Three qubits on a triangle with XX coupling, and two modes with bond coupling

With Pauli matrices X, Y, Z and untruncated oscillators a and b, in units of a's quantum,
H = Z₁ + Z₂ + 2Z₃ + X₁X₂ + X₁X₃ + X₂X₃ + a†a + 2b†b + 0.5(X₁X₂ − X₂X₃)(a + a†) + 0.3(X₁X₂ − X₂X₃)(b + b†).
Bound the ground energy E from below, by sums of squares and by constraints on the ground state's moments.

Bounds are rounded outwards (lower ones down, upper ones up). Gaps and percentages come from the printed numbers, unless stated otherwise.

H is real and commutes with Z₁Z₂Z₃. A Ritz state with up to 8 quanta gives E ≤ −4.57620768, which is S ≈ 0.177 below the uncoupled level at −4.399. Dropping the squares A†A with A = 0.5(X₁X₂ − X₂X₃) + a and 2A†A with A = 0.15(X₁X₂ − X₂X₃) + b leaves −0.59 + Z₁ + Z₂ + 2Z₃ + X₁X₂ + X₂X₃ + 1.59X₁X₃, so E ≥ −5.1496, a gap of 3.2 S.

Any other squares A†A may be dropped too, if what remains acts on the qubits alone. Letting A combine a, a†, b, b† and qubit operators of the same symmetry gives −4.5830, closing 99% of that gap. Further terms in A, the best pair first, with the runners-up in brackets:
Z₁a and Z₁a†: −4.5782, 99.7% closed (in their place, the pair with Z₂Z₃a would reach about −4.5782 and that with Z₂a −4.5783).

Pruned and rounded, such a certificate is H = R + Σ Qᵢⱼvᵢ†vⱼ, with Q positive semidefinite and given by its lower triangle:
v = (X₁X₂, iX₁Y₂, iY₁X₂, Z₁Z₂, X₂X₃, iX₂Y₃, a, a†, b, b†),
Q = [0.44; −0.227, 0.128; −0.251, 0.139, 0.156; 0.035, −0.025, −0.028, 0.011; −0.483, 0.259, 0.287, −0.046, 0.545; 0.486, −0.27, −0.298, 0.054, −0.556, 0.58; 0.324, −0.109, −0.121, −0.029, −0.286, 0.234, 0.889; 0.176, −0.109, −0.121, 0.029, −0.214, 0.234, 0, 0.111; 0.211, −0.053, −0.058, −0.013, −0.195, 0.113, −0.05, −0.017, 1.974; 0.089, −0.053, −0.058, 0.013, −0.105, 0.113, 0.017, 0.05, 0, 0.026].
Expanding reproduces H's terms with oscillators, for example:
X₁X₂a: 0.324 + 0.176 = 0.5
X₂X₃a: −0.286 − 0.214 = −0.5
X₁X₂b: 0.211 + 0.089 = 0.3
X₂X₃b: −0.195 − 0.105 = −0.3
a†a: 0.889 + 0.111 = 1
b†b: 1.974 + 0.026 = 2
iX₁Y₂a: 0.109 − 0.109 = 0
iY₁X₂a: 0.121 − 0.121 = 0
Z₁Z₂a: −0.029 + 0.029 = 0
iX₂Y₃a: −0.234 + 0.234 = 0
What remains is R = −1.997 + 0.498Z₁ + 0.546Z₂ + 0.888Z₃ + X₁X₂ + X₂X₃ + 0.07Y₁Y₂ − 0.278Z₁Z₂ + 1.966X₁X₃ + 0.596Y₁Y₃ + 0.518X₁Z₂X₃ + 0.108Z₁Y₂Y₃, whose lowest eigenvalue gives E ≥ −4.615. This short version closes 93% of the first gap.

Allowing every A that is linear in the oscillators is the same as minimizing ⟨H⟩ over moments of degree 2 with all ⟨A†A⟩ ≥ 0, and gives −4.576226. An eigenstate also has ⟨[H, O]⟩ = 0, which that optimum violates. Of the most violated cases, these four gain most, with shares from unrounded bounds:
[H, X₂X₃a²] = a − X₁X₃a − 2X₂X₃a² + 4iX₂Y₃a² + 2iY₂X₃a² has the mean −0.0010. Imposed alone, it closes under 1% of what is left.
[H, Z₁Y₂Y₃a²] = −Y₁Z₂Y₃a − Z₁Z₂Z₃a − 2iZ₁X₂Y₃a² − 4iZ₁Y₂X₃a² − 2Z₁Y₂Y₃a² has the mean −0.0010. Imposed alone, it closes under 1% of what is left.
[H, Z₃a] = 0.5iX₂Y₃ − 0.5X₁X₂Z₃ − Z₃a − 2i(X₁Y₃a + X₂Y₃a) + i(X₂Y₃a² + X₂Y₃a†a) + 0.6i(X₂Y₃ab + X₂Y₃b†a) has the mean −3.1e-4. Imposed alone, it closes under 1% of what is left.
[H, Z₁Z₂a] = 0.5Y₁Y₂ + 0.5iZ₁Y₂X₃ − Z₁Z₂a − 2i(Y₁Z₂X₃a + Z₁Y₂X₃a) + i(Z₁Y₂X₃a² + Z₁Y₂X₃a†a) + 0.6i(Z₁Y₂X₃ab + Z₁Y₂X₃b†a) has the mean 3.1e-4. Imposed alone, it closes under 1% of what is left.
A ground state has ⟨O†[H, O]⟩ ≥ 0 as well, since O cannot lower its energy. The cases that limit the fourth moments are
O = a²: ⟨X₁X₂a†²a − X₂X₃a†²a + 2a†²a²⟩ ≤ 0.
O = ab: ⟨0.3(X₁X₂a†b†a − X₂X₃a†b†a) + 0.5(X₁X₂a†b†b − X₂X₃a†b†b) + 3a†b†ab⟩ ≤ 0.
O = b²: ⟨0.6(X₁X₂b†²b − X₂X₃b†²b) + 4b†²b²⟩ ≤ 0.

In the table O runs over the products whose commutator fits the degree, and ⟨Oᵢ†[H, Oⱼ]⟩ is a positive matrix. A row keeps the bound from a subset of its constraints if that came out higher.
constraints | moments | lower bound | gap/S | time
degree 2: squares | 251 | −4.576226 | 1.0e-4 | 70 ms
and [H, O] | 251 | −4.5762107 | 1.7e-5 | 80 ms
and O†[H, O] | 251 | −4.5762107* | 1.7e-5 | 0.7 s
degree 4: squares alone | 1143 | −4.576226 | 1.0e-4 | 3 s
and O†[H, O] for O = a², ab, b² | 1143 | −4.5762102 | 1.4e-5 | 5 s
and [H, O] | 1143 | −4.57620806 | 2.1e-6 | 5 s
and O†[H, O] | 1143 | −4.57620806* | 2.1e-6 | 80 s
*Proved, but the solver was too inaccurate to tell whether these constraints give more.
Squares of degree 4 alone gain nothing, as their quartic terms cannot cancel. The solver's residuals are bounded with the ground state's ‖aᵏψ‖ ≤ 1 and ‖bᵏψ‖ ≤ 0.3ᵏ, which follow from taking those powers for O. Maximizing ⟨H⟩ under the last row's constraints gives E ≤ −4.57602 with no trial state.

With ⟨H⟩ held below the Ritz bound, the sixth row encloses these moments of the equal mixture of ground states:
moment | first row's optimum (uncertified) | proved
⟨Z₁⟩ | −0.852 | [−0.8524, −0.8523]
⟨Z₂⟩ | −0.848 | [−0.8482, −0.8481]
⟨Z₃⟩ | −0.924 | [−0.9237, −0.9236]
⟨X₁X₂⟩ | −0.332 | [−0.3326, −0.3324]
⟨X₁X₃⟩ | −0.256 | [−0.2564, −0.2563]
⟨X₂X₃⟩ | −0.101 | [−0.1007, −0.1006]
⟨X₁X₂a⟩ | −0.203 | [−0.2030, −0.2029]
⟨X₂X₃a⟩ | 0.137 | [0.1367, 0.1368]
⟨X₁X₂b⟩ | −0.085 | [−0.0852, −0.0851]